Extending a lower bound as orbitals are added: two S–H σ bonds and one lone pair of hydrogen sulfide with its S–H2 and S–H3 bonds stretched to 1.90 Å

Hydrogen sulfide (H₂S, SMILES S), with its S–H2 and S–H3 bonds stretched from 1.33 to 1.90 Å. We keep 6 electrons in 5 localized RHF/cc-pVDZ orbitals, and freeze the other 12. Filled in the mean field: 1 = p(S), 2 = σ(S–H2), 3 = σ(S–H3). Empty: 4 = σ*(S–H2), 5 = σ*(S–H3).

Let a_p and b_p remove an up and a down electron from orbital p, and E_pq = a_p†a_q + b_p†b_q. Then H = Σ h_pq E_pq + ½ Σ (pq|rs) (E_pq E_rs − δ_qr E_ps) is defined by these rounded integrals, with h_pq = h_qp and (pq|rs) = (qp|rs) = (rs|pq). Any others are set to zero. That can drop small repulsion integrals, apart from their mean field, which we add to h. With that and the rounding, this H is only a model of the active space. Energies are in millihartree.
h11 = −2201, h22 = −2216, h33 = −2216, h44 = −1893, h55 = −1893, h23 = −61, h24 = −251, h25 = −27, h34 = −27, h35 = −251, h45 = −13
(11|11) = 471, (11|22) = 345, (11|33) = 345, (11|44) = 340, (11|55) = 340, (22|22) = 475, (22|33) = 290, (22|44) = 454, (22|55) = 285, (33|33) = 475, (33|44) = 285, (33|55) = 454, (44|44) = 474, (44|55) = 282, (55|55) = 474
(12|12) = 17, (13|13) = 17, (14|14) = 15, (15|15) = 15, (23|23) = 10, (24|24) = 143, (25|25) = 9, (34|34) = 9, (35|35) = 143, (45|45) = 9
(11|23) = 5, (11|24) = 90, (11|25) = 2, (11|34) = 2, (11|35) = 90, (11|45) = −2, (22|23) = 8, (22|24) = −33, (22|25) = 5, (22|34) = 11, (22|35) = 64, (22|45) = 5, (33|23) = 8, (33|24) = 64, (33|25) = 11, (33|34) = 5, (33|35) = −33, (33|45) = 5, (44|23) = 4, (44|24) = −56, (44|25) = 2, (44|34) = 9, (44|35) = 65, (44|45) = 2, (55|23) = 4, (55|24) = 65, (55|25) = 9, (55|34) = 2, (55|35) = −56, (55|45) = 2
(12|13) = 3, (12|14) = 15, (12|15) = 2, (13|14) = 2, (13|15) = 15, (23|24) = 3, (23|25) = 9, (23|34) = 9, (23|35) = 3, (23|45) = 8, (24|25) = 2, (24|34) = −4, (24|35) = 32, (24|45) = −2, (25|34) = 8, (25|35) = −4, (25|45) = 9, (34|35) = 2, (34|45) = 9, (35|45) = −2

We have numbered the empty orbitals roughly in order of falling occupation, from a preliminary diagonalization of the whole active space. We begin with orbitals 1 to 4, dropping every term of H that has another, and then bring back orbital 5. H, E₀, the operators and the sums over orbitals always refer to the orbitals kept so far.

E₀ is the lowest energy of this finite-basis H for 6 electrons with total spin 0. ⟨H⟩ is linear in the moments γ_pq = ⟨E_pq⟩ and Γ(pq|rs) = ⟨E_pq E_rs⟩ − δ_qr γ_ps, the spin-free one- and two-electron reduced density matrices (RDMs). As H is real, we can take the state to be real, with γ_pq = γ_qp and Γ(pq|rs) = Γ(rs|pq) = Γ(qp|sr). Minimizing ⟨H⟩ over all values of the moments that meet a chosen set of necessary conditions is a semidefinite program, and gives a lower bound (the variational 2-RDM method, or bootstrap).

Our operators are the excitations E_pq, the triplet excitations M_pq = √6 b_p†a_q, the singlet pairs S_pq = b_q a_p + b_p a_q, the triplet pairs T_pq = √6 a_q a_p, the hole pairs S† and T†, and c_p = √2 a_p and c†. The square roots only clear fractions. Averaging a state over all directions of its spin leaves γ and Γ unchanged, so we always do so, for trial states too. Then γ and Γ determine the averages of our operators' products. Normal ordering gives
⟨E_pq†E_rs⟩ = δ_pr γ_qs + Γ(qp|rs)
⟨M_pq†M_rs⟩ = 3δ_pr γ_qs − Γ(qp|rs) − 2Γ(qs|rp)
⟨S_pq†S_rs⟩ = Γ(pr|qs) + Γ(ps|qr)
⟨T_pq†T_rs⟩ = Γ(pr|qs) − Γ(ps|qr)
For holes, add 2δ_pq w_rs + 2δ_rs w_pq − δ_ps w_rq − δ_rq w_ps to each Γ(pq|rs), where w = δ − γ.

The N-representability conditions that we impose are:
- Sum rules, two for the number of electrons and one for the total spin: Σ γ_pp = 6, Σ_r Γ(pq|rr) = 5γ_pq and Σ_r Γ(pr|rq) = −γ_pq.
- Box bounds: 0 ≤ γ_pp ≤ 2, 0 ≤ Γ(pp|qq) ≤ 4, and any other γ is within ±1 and Γ within ±2.
- ⟨A†A⟩ ≥ 0 for each single operator A above.
- The square O†O has ⟨O†O⟩ ≥ 0 for every real combination O of the operators in a chosen basis, so that their moment matrix ⟨A†B⟩ is positive semidefinite. It has a block for each type of operator, and the constant 1 counts as type E. Complete blocks give the P (S, T), Q (S†, T†) and G (E, M) conditions. With only two holes, as at the start, Q alone would already be exact.

This H is small enough to diagonalize, so we do that first. To make a trial state, we take the main kets of the exact lowest state, and optimize and round their amplitudes. This trial state, which we don't normalize, gives an upper bound. In its kets, pq creates the singlet pair a_p†b_q† + a_q†b_p†, and pp creates a_p†b_p†.
ψ = 100|11 22 33⟩ − 22|11 33 44⟩ − 2|11 23 44⟩ − 2|22 33 44⟩ − |11 24 33⟩
Its energy is U ≈ −8045.484, and its correlation energy, counted from its first ket, is 32. The orbitals hold 2.00, 1.91, 2.00 and 0.09 electrons. By the gap we mean U minus the lower bound, and by a gain or loss a rise or fall of the lower bound. We also solve with complete blocks beforehand, and use that bound and E₀ to judge our progress and decide when to stop.

We start with the operators that come nearest to annihilating ψ, those whose ⟨A†A⟩ in ψ is under 0.3 times its average over all states with this number and spin:
Block E: all but the constant, E11, E22, E33, E41, E42 and E43
Block M: all but M41, M42 and M43
Block S: S14, S24, S34, S44
Block S†: all but S22† and S44†
Block T: T14, T24, T34
Block c: c4
Block c†: all but c4†
The bound is then −8365.

At each step we look for single operators or small groups that would rule out the current minimizer, and shortlist them, mainly by cheap estimates that use ψ. We try each candidate by solving again, and keep the one that raises the bound most per operator. Those that we show or work through are picked afterwards: the winner, and a sample that favours large gains and violations. Choices are made before rounding, and ties or very near ties are broken arbitrarily. Gains, losses and computed bounds follow from the rounded gaps, so a very small gain or loss shows as zero. Moments, matrix entries, weights and other diagnostics are each rounded from unrounded values, so they can disagree in the last digits, or show as zero when small. Numbers are computed in floating point unless they are called proved. Proved bounds are rounded outwards, and the windows between them come from the printed numbers, as do percentages. By the minimizer we mean the optimal moments, taken near their analytic centre if they aren't unique.

The dual solution is a certificate: it writes ⟨H⟩ as the bound plus nonnegative terms, such as weighted squares. A term's slack is its value in ψ, so the slacks add up to the gap and show where the bound, or ψ, falls short. In a tight certificate, an operator's square can therefore have a large weight only if the operator nearly annihilates ψ. A certificate's split into squares isn't unique, so squares that we quote in different places can come from different splits.

Step 1. The gap is 320. We try 25 candidates, and show 12.
Slack in each block or other part of the certificate, leaving out any that rounds to zero: box bounds 293, single operators 15, E 2, M 8, S 1, c† 1.
Terms with most slack, taking at most one from each block: 143(2 + Γ(24|24)) has 226.
(a) The minimizer has Γ(24|24) = −2 (−0.42 in ψ; coefficient 143 in ⟨H⟩, counting every term with this moment), Γ(22|22) = 2 and Γ(44|44) = 0. For O = S44 + 0.6 S22,
⟨O†O⟩ = 2Γ(44|44) + 0.72Γ(22|22) + 2.4Γ(24|24) = 0.00 + 1.44 − 4.80 = −3.36, against 0.56 in ψ.
Adding S22 would constrain Γ(24|24), whose box-bound term has slack 226. It gains 233.
(b) The minimizer has γ22 = 2, γ44 = 0, Γ(22|44) = 0 and Γ(24|42) = 0. For O = M24 − 0.6 M42,
⟨O†O⟩ = [3γ44 − 2Γ(22|44) − Γ(24|42)] + 0.36[3γ22 − 2Γ(22|44) − Γ(24|42)] + 3.6Γ(24|24) = 0.00 + 2.16 − 7.20 = −5.04, against 0.83 in ψ.
Adding M42 would constrain Γ(24|24), Γ(24|34) and Γ(22|34), whose box-bound terms have slack 226 + 16 + 1 = 243. It gains 272.
Gains from other candidates: the constant → 2; E22 → 2; E42 → 255; M41 → 32; M43 → 36; S11, S23 and S33 → 65; S13 → 2; S44† → 66; T13 → 2; c4† → 2.
We keep M42, which moves an electron from σ(S–H2) to σ*(S–H2) and flips its spin. To see why M24 and M42 go together, note that M24|11 33 44⟩ = −M42|11 22 33⟩. These kets have amplitudes −22 and 100 in ψ, so they cancel in M24 − 0.22 M42. Its square averages to 0.0023 in ψ, against 0.28 for M24 alone. The new certificate has M42 in the square of M24 + 0.31 M22 + 0.31 M44 − 0.23 M42 + …, with weight 104, and its cross terms with M42 supply all of the coefficient 143 of Γ(24|24) in ⟨H⟩.

Step 2. The gap is 48.2. We try 16 candidates.
Terms with most slack: 15(2 + Γ(14|14)) has 29; 9.0(2 + Γ(34|34)) has 18.
The off-diagonal moments that lower the minimizer's energy most, relative to ψ, are Γ(14|14) = −2 (−0.04 in ψ; coefficient 15 in ⟨H⟩), Γ(34|34) = −2 (0.00 in ψ; coefficient 9 in ⟨H⟩) and Γ(24|24) = −0.431 (−0.419 in ψ; coefficient 143 in ⟨H⟩).
As a check, we then solve for each operator not yet in block E, with these gains: the constant → 0.0; E11 → 0.0; E22 → 0.0; E33 → 0.0; E41 → 27.4; E42 → 0.0; E43 → 17.6.
And for each not yet in block M: M41 → 29.4; M43 → 18.1.
And for each not yet in block S: S11 → 23.1; S12 → 0.0; S13 → 0.0; S22 → 0.0; S23 → 0.0; S33 → 14.0.
And for each not yet in block S†: S22† → 0.0; S44† → 47.7.
The best of these is also the best of our candidates. We keep S44†, which puts a singlet pair into σ*(S–H2). The new certificate has S44† in the square of S23† − 0.97 S11† + 0.67 S24† − 0.07 S44† + …, with weight 59, and its cross terms with S44† supply all of the coefficient 15 of Γ(14|14) in ⟨H⟩.

With 2 operators added, the gap is 0.454. We stop here, and accept this gap against the 0.128 that complete blocks would leave. We try removing each operator in turn, and drop 25 that add little. We keep these, with a gap of 0.462:
Block M: all but M11, M13, M14, M41 and M43
Block S†: all but S13† and S22†

The sum-of-squares certificate for the conditions that we chose, rounded to rational numbers and verified in exact arithmetic, proves E₀ ≥ −8045.946.

With the trial state, we have proved −8045.946 ≤ E₀ ≤ −8045.483, a window of 0.463, or 1.4% of ψ's correlation energy. Our earlier diagonalization gave E₀ ≈ −8045.612, so the lower bound is off by 0.334 and the upper by 0.129.

Now bring back orbital 5, σ*(S–H3). That can lower E₀, so the last lower bound need not hold.

As before, we first diagonalize H, solve with complete blocks, and make a trial state:
ψ = 200|11 22 33⟩ − 44|11 22 55⟩ − 44|11 33 44⟩ + 10|11 44 55⟩ + 7|11 23 45⟩ − 4|22 33 44⟩ − 4|22 33 55⟩ − 3|11 23 44⟩ − 3|11 23 55⟩ − 2|11 22 35⟩ − 2|11 24 33⟩
Its energy is U ≈ −8079.838, and its correlation energy, counted from its first ket, is 67. The orbitals hold 2.00, 1.90, 1.90, 0.10 and 0.10 electrons.

With the basis that we have, the bound is −10547.

No operator in the basis acts on the new orbital yet. So for as long as box bounds account for over 30% of the gap, we try whole classes of operators that do, and keep the class that gains most per operator if it closes at least a fifth of the gap. The gap is 2467.
Terms with most slack: 234(2 − Γ(35|55)) has 467; 188(2 − Γ(33|35)) has 379; 143(2 + Γ(35|35)) has 226.
Off the diagonal, the energy is lowered most by Γ(11|35) = −2 (−0.03 in ψ; coefficient 180 in ⟨H⟩), Γ(11|24) = −1.69 (−0.03 in ψ; coefficient 180 in ⟨H⟩), Γ(35|44) = −2 (0.00 in ψ; coefficient 130 in ⟨H⟩) and Γ(22|35) = −2 (−0.03 in ψ; coefficient 128 in ⟨H⟩).
add | gain
E15, E25, E35, E45 | 84
E15, E25, E35, E45, E51, E52, E53, E54, E55 | 731
E51, E52, E53, E54 | 59
M15, M25, M35, M45 | 796
M15, M25, M35, M45, M51, M52, M53, M54, M55 | 1902
M51, M52, M53, M54 | 935
S15, S25, S35, S45, S55 | 466
S15†, S25†, S35†, S45†, S55† | 1464
T15, T25, T35, T45 | 39
T15†, T25†, T35†, T45† | 13
We keep S15†, S25†, S35†, S45† and S55†.

The gap is 1003.
Slack by part: box bounds 850, single operators 14, M 16, S† 123.
Terms with most slack: 67(2 − Γ(22|35)) has 136; 65(2 − Γ(35|44)) has 131; 118(1 − γ35) has 119.
Off the diagonal, the energy is lowered most by γ35 = 1 (−0.01 in ψ; coefficient −502 in ⟨H⟩), Γ(11|24) = −1.84 (−0.03 in ψ; coefficient 180 in ⟨H⟩) and Γ(11|35) = −1.18 (−0.03 in ψ; coefficient 180 in ⟨H⟩).
add | gain
E15, E25, E35, E45 | 77
E15, E25, E35, E45, E51, E52, E53, E54, E55 | 268
E51, E52, E53, E54 | 50
M15, M25, M35, M45 | 233
M15, M25, M35, M45, M51, M52, M53, M54, M55 | 737
M51, M52, M53, M54 | 357
S15, S25, S35, S45, S55 | 260
T15, T25, T35, T45 | 54
T15†, T25†, T35†, T45† | 30
We keep M51, M52, M53 and M54.

In tables, O combines the new operators, and perhaps some already in the basis, so that its square has a negative average at the minimizer.

Steps 1 and 2, showing only what we keep:
step | gap | add | O | ⟨O†O⟩ | in ψ | gain
1 | 646 | M11 | M11 − 0.7 M34 − 0.5 M53 | −4.3 | 1.4 | 222
2 | 424 | M35 | M35 + 0.9 M24 − 0.5 M33 | −2.0 | 0.65 | 86

If a square averages to −v at the minimizer, forcing it up to zero should raise the bound by about kv²/2, where k is its stiffness. A new operator often gains more than that, since it allows other squares too. One extra solve gives the stiffness of every square: 1/k = gᵀ(∇²Φ)⁻¹g, where g is the gradient of that average with respect to the independent moments, and Φ = −μ Σ log det is the interior-point solver's barrier, summed over the blocks and scalar inequalities, at the central path's point with μ = gap/200. These estimates can be a poor guide, so we leave them out at steps where box bounds account for much of the gap, and out of a step's table, or its set of worked examples, if that has an estimate far above the gap.

Step 3. The gap is 338. We try 22 candidates, and show 10.
Terms with most slack: the square of M34 − 0.98 M52 − 0.92 M32 + 0.77 M54 + … with weight 22 has 120; the square of S24† + 0.79 S35† − 0.69 S33† − 0.52 S55† + … with weight 28 has 38.
(a) The minimizer has Γ(11|24) = −1.74 (−0.03 in ψ; coefficient 180 in ⟨H⟩) and γ44 = 0.98 (0.10 in ψ). For A = T14† and B = T12†,
⟨A†A⟩ = 6 − 3γ11 − 3γ44 + Γ(11|44) − Γ(14|41) = 0.09
⟨A†B⟩ = −3γ24 + Γ(11|24) − Γ(12|41) = −3.22, ⟨B†B⟩ = 6 − 3γ11 − 3γ22 + Γ(11|22) − Γ(12|21) = 1.10
So O = A + 0.9B has ⟨O†O⟩ = −4.8, against less than 0.01 in ψ.
Adding T12† and T14† would give the enlarged matrix the lowest eigenvalue −2.7, whose eigenvector's square has stiffness 26, which suggests a gain of 95. They gain 80.
(b) The minimizer has Γ(25|25) = −2 (0.00 in ψ; coefficient 9 in ⟨H⟩) and Γ(22|55) = 1.34 (0.18 in ψ). For A = M25 and B = M52,
⟨A†A⟩ = 3γ55 − 2Γ(22|55) − Γ(25|52) = 0
⟨A†B⟩ = −3Γ(25|25) = 6, ⟨B†B⟩ = 3γ22 − 2Γ(22|55) − Γ(25|52) = 0.47
So O = A − B has ⟨O†O⟩ = −12, against 5.5 in ψ.
Adding M25 would give eigenvalue −6.0 and stiffness 5.9, so we expect 106. It gains 57.
(c) The minimizer has Γ(11|24) = −1.74 (−0.03 in ψ; coefficient 180 in ⟨H⟩), γ11 = 1.54 (2.00 in ψ), Γ(11|44) = 1.53 (0.19 in ψ), Γ(11|22) = 2.03, Γ(12|21) = −0.95, Γ(12|41) = 1.20 and Γ(14|41) = −0.12. For O = M21 − M41,
⟨O†O⟩ = [3γ11 − 2Γ(11|22) − Γ(12|21)] + [3γ11 − 2Γ(11|44) − Γ(14|41)] + 2[2Γ(11|24) + Γ(12|41)] = 1.51 + 1.68 − 4.56 = −1.37, against 5.9 in ψ.
Adding M41 would give eigenvalue −1.0 and stiffness 12, so we expect 6. It gains 8.
Gains from other candidates: E25, E45 and E52 → 31; M43 → 4; M45 → 7; S22 and S44 → 63; S35 and S55 → 78; S22† → 151; T12†, T14† and T15† → 91.
We keep S22†, which puts a singlet pair into σ(S–H2). Note that S22†|11 33 44⟩ = S44†|11 22 33⟩. These kets have amplitudes −44 and 200 in ψ, so they cancel in S22† + 0.22 S44†. Its square averages to 0.0002 in ψ, against 0.18 for S22† alone. The new certificate has S22† in the square of S22† + 0.5 S44† − 0.19 S24† + 0.11 S23† + …, with weight 78, and its cross terms with S22† supply −59 of the coefficient −66 of Γ(22|24) in ⟨H⟩.

Step 4. The gap is 186.9. We try 22 candidates, and show 9.
add | lowest eigenvector of the enlarged matrix | eigenvalue −v | eigenvector's square in ψ | k | kv²/2 | gain
E25, E43 | 0.9 E25 − 0.5 E43 | −0.56 | 0.57 | 82 | 13 | 8.4
M14 | 0.7 M14 − 0.7 M12 + … | −1.2 | <0.01 | 29 | 21 | 17.8
S33, S35, S55 | 0.7 S55 − 0.7 S35 + 0.3 S33 | −1.2 | 0.06 | 100 | 72 | 62.6
S35, S55 | 0.7 S55 − 0.7 S35 | −0.86 | 0.10 | 160 | 59 | 47.4
T23, T25, T45 | 0.7 T45 − 0.5 T25 + 0.4 T23 | −1.9 | 1.1 | 34 | 61 | 36.6
T12†, T14† | 0.7 T12† + 0.7 T14† | −2.1 | <0.01 | 28 | 62 | 38.0
T12†, T14†, T15† | 0.7 T12† + 0.6 T14† − 0.3 T15† | −2.5 | <0.01 | 16 | 50 | 41.0
T13†, T15† | 0.7 T15† + 0.7 T13† | −1.1 | <0.01 | 11 | 6.7 | 5.6
T23†, T45† | 0.9 T23† + 0.5 T45† | −0.93 | 1.2 | 29 | 13 | 7.6
We keep S35 and S55. Since S55 takes an electron from the nearly empty σ*(S–H3), it nearly annihilates ψ, and its square averages to only 0.19 there. The new certificate has S55 in the square of S35 − 0.83 S55, with weight 60.

Step 5. The gap is 139.5. We try 22 candidates, and show 7.
add | eigenvector | −v | in ψ | k | kv²/2 | gain
E25, E45 | 0.8 E25 + 0.6 E45 | −0.54 | 0.039 | 99 | 14 | 10.8
M14 | 0.8 M14 − 0.7 M12 + … | −1.7 | <0.01 | 27 | 39 | 36.7
M41 | 0.9 M21 − 0.4 M41 + 0.2 M31 + … | −0.23 | 1.0 | 21 | 0.6 | 0.8
M45 | 0.7 M45 − 0.7 M54 + 0.1 M44 − 0.1 M34 + … | −1.9 | 0.27 | 1.7 | 3.1 | 3.6
S33 | 0.7 S35 − 0.7 S55 − 0.3 S33 | −0.24 | 0.050 | 520 | 15 | 15.2
T23, T25, T45 | 0.7 T45 − 0.5 T25 + 0.4 T23 | −1.8 | 1.1 | 21 | 34 | 27.1
T12†, T14† | 0.7 T12† + 0.7 T14† | −1.8 | <0.01 | 21 | 34 | 32.0
We keep M14, which moves an electron from σ*(S–H2) to p(S) and flips its spin. Since M14 puts an electron into the nearly full p(S), it nearly annihilates ψ, and its square averages to only 0.0022 there. The new certificate has M14 in the square of M14 − 0.76 M12 − 0.03 M21 + …, with weight 28, and its cross terms with M14 supply 86 of the coefficient 180 of Γ(11|24) in ⟨H⟩.

Step 6. The gap is 102.8. We try 23 candidates.
Off the diagonal, the energy is lowered most by γ35 = 0.14 (−0.01 in ψ; coefficient −502 in ⟨H⟩), Γ(24|35) = −1.25 (−0.07 in ψ; coefficient 64 in ⟨H⟩), Γ(11|35) = −0.19 (−0.03 in ψ; coefficient 180 in ⟨H⟩) and Γ(24|55) = −0.20 (0.00 in ψ; coefficient 130 in ⟨H⟩).
As a check, we then solve for each operator not yet in block M, with these gains: M13 → 0.0; M15 → 0.8; M25 → 10.4; M41 → 0.0; M43 → 1.4; M45 → 5.3; M55 → 0.0.
And for each not yet in block S: S11 → 0.0; S12 → 0.0; S13 → 0.0; S14 → 0.0; S15 → 0.0; S22 → 0.4; S23 → 0.5; S24 → 0.9; S25 → 0.0; S33 → 19.4; S34 → 0.8; S44 → 2.4; S45 → 0.4.
And for each not yet in block S†: S13† → 3.2.
The best of these is also the best of our candidates. We keep S33, which takes a singlet pair from σ(S–H3). Note that S55|11 22 55⟩ = S33|11 22 33⟩. These kets have amplitudes −44 and 200 in ψ, so they cancel in S55 + 0.22 S33. Its square averages to 0.0033 in ψ, against 0.19 for S55 alone. The new certificate has S33 in the square of S35 − 0.82 S55 − 0.18 S33, with weight 88, and its cross terms with S33 supply −63 of the coefficient −66 of Γ(33|35) in ⟨H⟩.

Step 7. The gap is 83.4. We try 24 candidates, and show 11.
Slack by part: single operators 2, M 57, S† 24.
Terms with most slack: the square of M34 + 0.62 M54 − 0.49 M32 − 0.41 M52 + … with weight 38 has 39; the square of S22† + 0.71 S33† − 0.59 S24† + 0.59 S44† + … with weight 19 has 15.
(a) The minimizer has Γ(45|45) = −1.38 (0.00 in ψ; coefficient 9 in ⟨H⟩), Γ(44|44) = 0.18 and Γ(55|55) = 0.16. For O = S44 + S55,
⟨O†O⟩ = 2Γ(44|44) + 2Γ(55|55) + 4Γ(45|45) = 0.36 + 0.32 − 5.52 = −4.84, against 0.38 in ψ.
Adding S44 would give eigenvalue −2.5 and stiffness 3.3, so we expect 10. It gains 5.6.
(b) The minimizer has Γ(11|44) = 0.546 (0.19 in ψ), γ45 = −0.143 (0.00 in ψ; coefficient −26 in ⟨H⟩), γ44 = 0.335, γ55 = 0.23, Γ(11|45) = 0.009, Γ(11|55) = 0.25, Γ(14|41) = −0.15, Γ(14|51) = −0.13 and Γ(15|51) = −0.12. For O = M14 + 0.7 M15,
⟨O†O⟩ = [3γ44 − 2Γ(11|44) − Γ(14|41)] + 0.49[3γ55 − 2Γ(11|55) − Γ(15|51)] + 1.4[3γ45 − 2Γ(11|45) − Γ(14|51)] = 0.06 + 0.15 − 0.44 = −0.23, against 0.003 in ψ.
Adding M15 would give eigenvalue −0.16 and stiffness 10, so we expect 0.1. It gains 0.6.
Gains from other candidates: E24, E35 and E42 → 17.7; E24 and E53 → 11.1; M13 → 0.3; M25 → 12.5; M45 → 10.6; S24 → 3.2; S45 → 0.5; S13† → 2.1; T23†, T25† and T45† → 15.0.
We keep M25, which moves an electron from σ*(S–H3) to σ(S–H2) and flips its spin.

Step 8. The gap is 70.9. We try 22 candidates, and show 12.
(a) The minimizer has Γ(24|35) = −1.30 (−0.07 in ψ; coefficient 64 in ⟨H⟩), γ33 = 1.79, γ55 = 0.225, Γ(22|55) = 0.275, Γ(25|34) = 1.06, Γ(25|52) = −0.17, Γ(33|44) = 0.33 and Γ(34|43) = −0.17. For O = M25 − 0.3 M43,
⟨O†O⟩ = [3γ55 − 2Γ(22|55) − Γ(25|52)] + 0.09[3γ33 − 2Γ(33|44) − Γ(34|43)] + 0.6[2Γ(24|35) + Γ(25|34)] = 0.295 + 0.439 − 0.924 = −0.190, against 0.39 in ψ.
Adding M43 would give eigenvalue −0.31 and stiffness 100, so we expect 4.8. It gains 6.0.
(b) The minimizer has Γ(22|33) = 3.27, Γ(23|32) = −1.60, Γ(44|55) = 0.40 and Γ(45|54) = −0.12. For O = T45 + 0.4 T23,
⟨O†O⟩ = [Γ(44|55) − Γ(45|54)] + 0.16[Γ(22|33) − Γ(23|32)] + 0.8[Γ(24|35) − Γ(25|34)] = 0.52 + 0.78 − 1.89 = −0.59, against 0.88 in ψ.
Adding T23 and T45 would give eigenvalue −0.51 and stiffness 40, so we expect 5.2. They gain 5.9.
(c) The minimizer has Γ(45|45) = −0.43 (0.00 in ψ; coefficient 9 in ⟨H⟩) and Γ(44|55) = 0.40 (0.01 in ψ). For A = M45 and B = M54,
⟨A†A⟩ = 3γ55 − 2Γ(44|55) − Γ(45|54) = 0
⟨A†B⟩ = −3Γ(45|45) = 1.28, ⟨B†B⟩ = 3γ44 − 2Γ(44|55) − Γ(45|54) = 0.31
So O = A − 0.9B has ⟨O†O⟩ = −2.1, against 0.49 in ψ.
Adding M45 would give eigenvalue −1.3 and stiffness 1.9, so we expect 1.6. It gains 9.4.
Gains from other candidates: E24, E35 and E42 → 25.2; E24, E35 and E53 → 21.4; E25 and E43 → 8.2; E34 and E52 → 8.1; E35 and E42 → 14.1; M13 → 0.2; M15 → 0.1; S44 → 0.6; T23† and T45† → 8.7.
We keep M45, which moves an electron from σ*(S–H3) to σ*(S–H2) and flips its spin.

Step 9. The gap is 61.5. We try 24 candidates, and show 8.
Slack by part: M 46, S 1, S† 15.
Terms with most slack: the square of M34 + 0.3 M54 − 0.29 M52 − 0.19 M32 + … with weight 61 has 25; the square of S34† − 0.81 S25† − 0.72 S24† + 0.51 S22† + … with weight 29 has 7.
(a) The minimizer has Γ(24|35) = −1.176 (−0.07 in ψ; coefficient 64 in ⟨H⟩), γ33 = 1.81, γ55 = 0.240, Γ(22|55) = 0.265, Γ(25|34) = 0.89, Γ(25|52) = −0.11, Γ(33|44) = 0.18 and Γ(34|43) = −0.08. For O = M25 − 0.3 M43,
⟨O†O⟩ = [3γ55 − 2Γ(22|55) − Γ(25|52)] + 0.09[3γ33 − 2Γ(33|44) − Γ(34|43)] + 0.6[2Γ(24|35) + Γ(25|34)] = 0.300 + 0.464 − 0.877 = −0.113, against 0.39 in ψ.
Adding M43 would give eigenvalue −0.25 and stiffness 89, so we expect 2.8. It gains 4.7.
(b) The minimizer has Γ(24|35) = −1.18 (−0.07 in ψ; coefficient 64 in ⟨H⟩). For A = E24, B = E35, C = E42 and D = E53,
⟨A†A⟩ = γ44 + Γ(24|42) = 0.21
⟨A†B⟩ = Γ(24|53) = −0.20, ⟨B†B⟩ = γ55 + Γ(35|53) = 0.19
⟨A†C⟩ = Γ(24|24) = −0.54, ⟨B†C⟩ = Γ(24|35) = −1.18, ⟨C†C⟩ = γ22 + Γ(24|42) = 1.76
⟨A†D⟩ = Γ(24|35) = −1.18, ⟨B†D⟩ = Γ(35|35) = −0.51, ⟨C†D⟩ = Γ(24|53) = −0.20, ⟨D†D⟩ = γ33 + Γ(35|53) = 1.76
So O = A + B + 0.6C + 0.6D has ⟨O†O⟩ = −3.0, against 0.47 in ψ.
Adding E24, E35, E42 and E53 would give eigenvalue −1.1 and stiffness 43, so we expect 26. They gain 30.3.
(c) The minimizer has γ22 = 1.80, Γ(24|42) = −0.03 and Γ(35|53) = −0.05. For O = E35 + 0.5 E42,
⟨O†O⟩ = [γ55 + Γ(35|53)] + 0.25[γ22 + Γ(24|42)] + Γ(24|35) = 0.19 + 0.44 − 1.18 = −0.55, against 0.50 in ψ.
Adding E35 and E42 would give eigenvalue −0.44 and stiffness 120, so we expect 12. They gain 11.6.
Gains from other candidates: E24, E35 and E42 → 21.4; E24, E35 and E53 → 18.4; E34 and E52 → 3.3; T23 and T45 → 1.9; T23† and T45† → 3.4.
We keep E24, E35, E42 and E53. Note that E24|11 33 44⟩ = E42|11 22 33⟩. These kets have amplitudes −44 and 200 in ψ, so they cancel in E24 + 0.22 E42. Its square averages to 0.0032 in ψ, against 0.10 for E24 alone. The new certificate has E42 in the square of E24 + 0.94 E35 + 0.44 E42 + 0.37 E53, with weight 24, and its cross terms with E42 supply 20 of the coefficient 64 of Γ(24|35) in ⟨H⟩.

Step 10. The gap is 31.2. We try 33 candidates, and show 10.
add | eigenvector | −v | in ψ | k | kv²/2 | gain
E11 | 0.8 E35 + 0.5 E24 + 0.3 E53 + 0.09 E11 + … | −0.025 | 0.066 | 1500 | 0.5 | 0.9
E11, E22 | 0.7 E35 − 0.5 E22 + 0.5 E11 + 0.3 E53 + … | −0.38 | 0.074 | 41 | 3.0 | 5.7
E11, E22, E44 | 0.6 E35 + 0.5 E11 − 0.4 E22 − 0.4 E44 + … | −0.49 | 0.039 | 40 | 4.8 | 13.8
E32 | 0.7 E35 + 0.5 E24 − 0.3 E32 + 0.3 E42 + … | −0.017 | 0.051 | 410 | 0.1 | 0.3
E44 | 0.7 E24 + 0.5 E35 − 0.4 E44 + 0.3 E42 + … | −0.082 | 0.082 | 420 | 1.4 | 4.4
M43 | 0.7 M25 + 0.4 M23 − 0.3 M45 − 0.1 M43 + … | −0.047 | 0.12 | 640 | 0.7 | 1.2
S22, S24, S44 | 0.8 S44 − 0.6 S24 + 0.2 S22 + 0.08 S55 + … | −0.32 | 0.019 | 230 | 12 | 13.3
S22, S44 | 0.9 S44 + 0.3 S22 + 0.3 S55 − 0.08 S35 + … | −0.18 | 0.027 | 210 | 3.4 | 3.8
S24, S44 | 0.8 S24 − 0.6 S44 + … | −0.16 | 0.063 | 290 | 3.7 | 5.7
T13†, T15† | 0.7 T13† + 0.7 T15† | −0.55 | 0.001 | 23 | 3.5 | 5.1
We keep E11, E22 and E44. Note that E22|11 22 33⟩ = E11|11 22 33⟩. So this ket of ψ is annihilated by E22 − E11. Its square averages to 0.19 in ψ, against 3.8 for E22 alone. The new certificate has E11 in the square of E24 − 0.76 E44 + 0.52 E11 − 0.51 E22 + 0.27 E42 + …, with weight 54, and its cross terms with E11 supply 71 of the coefficient 180 of Γ(11|24) in ⟨H⟩.

Step 11. The gap is 17.39. We try 30 candidates, and show 7.
Slack by part: single operators 0.7, E 3.4, M 8.7, S 0.4, S† 4.2.
Terms with most slack: the square of M45 − 0.93 M25 − 0.92 M34 + 0.57 M32 + … with weight 7.0 has 3.7; the square of E24 − 0.49 E44 + 0.27 E42 + 0.25 E11 + … with weight 116 has 3.3; the square of S35† − S33† − 0.67 S11† − 0.58 S22† + … with weight 28 has 2.3.
Off the diagonal, the energy is lowered most by γ24 = 0.013 (−0.013 in ψ; coefficient −502 in ⟨H⟩), Γ(24|55) = −0.08 (0.00 in ψ; coefficient 130 in ⟨H⟩), Γ(24|35) = −0.23 (−0.07 in ψ; coefficient 64 in ⟨H⟩) and Γ(35|44) = −0.05 (0.00 in ψ; coefficient 130 in ⟨H⟩).
add | eigenvector | −v | in ψ | k | kv²/2 | gain
1 | 0.6 E24 − 0.4 E44 − 0.3 E22 + 0.6 + … | −0.032 | 0.010 | 11000 | 5.6 | 10.56
E54 | 0.7 E24 − 0.5 E54 − 0.3 E44 + 0.2 E11 + … | −0.041 | 0.033 | 130 | 0.11 | 0.32
E55 | 0.7 E24 − 0.5 E44 + 0.5 E55 − 0.2 E35 + … | −0.090 | 0.086 | 350 | 1.4 | 3.38
M43 | 0.7 M25 − 0.6 M24 − 0.3 M45 − 0.1 M43 + … | −0.055 | 0.10 | 570 | 0.86 | 1.09
S22, S44 | 0.8 S44 + 0.5 S55 + 0.2 S22 + 0.1 S33 + … | −0.17 | 0.013 | 230 | 3.3 | 2.96
S45 | 0.7 S55 − 0.6 S35 + 0.2 S45 + 0.2 S33 | −0.0079 | 0.0032 | 1500 | 0.05 | 0.21
S13† | 0.8 S13† + 0.5 S15† − 0.3 S14† − 0.2 S12† | −0.038 | 0.0003 | 460 | 0.33 | 0.71
We keep the constant.

With 26 operators added, the gap is 6.83. We stop here to keep the program small. We try removing each operator in turn, and drop 9 that add little. We keep these, with a gap of 6.90:
Block E: 1, E11, E22, E24, E35, E42, E44, E53
Block M: all but M12, M13, M14, M15, M21, M31, M41, M43, M51 and M55
Block S†: all but S13† and S14†

The sum-of-squares certificate for the conditions that we chose, rounded to rational numbers and verified in exact arithmetic, proves E₀ ≥ −8086.74. These are some of its main squares:
weight | operator | slack
204 | E44 + 0.98 E22 + 0.5 E11 − 2.98 + … | 0.5
72 | E35 + 0.99 E24 + 0.84 E11 − 1.61 + … | 0.8
45 | M35 − 0.28 M11 − 0.22 M53 − 0.19 M44 + … | 0.6
40 | S22† + 0.41 S24† + 0.23 S44† − 0.17 S23† + … | 0.4
35 | M24 + 0.35 M22 + 0.28 M44 − 0.23 M42 + … | 0.5

With the trial state, we have proved −8086.74 ≤ E₀ ≤ −8079.83, a window of 6.91, or 10% of ψ's correlation energy. Our earlier diagonalization gave E₀ ≈ −8080.11, so the lower bound is off by 6.63 and the upper by 0.28.

Here is a summary, with the gaps that complete blocks would leave, alone and with the T1 and T2 conditions (⟨O†O + OO†⟩ ≥ 0 for every cubic O):
orbitals | operators kept | gap | with P, Q and G | with T1 and T2 too
4 | 19 | 0.462 | 0.128 | 0.128
5 | 36 | 6.90 | 2.219 | 0.296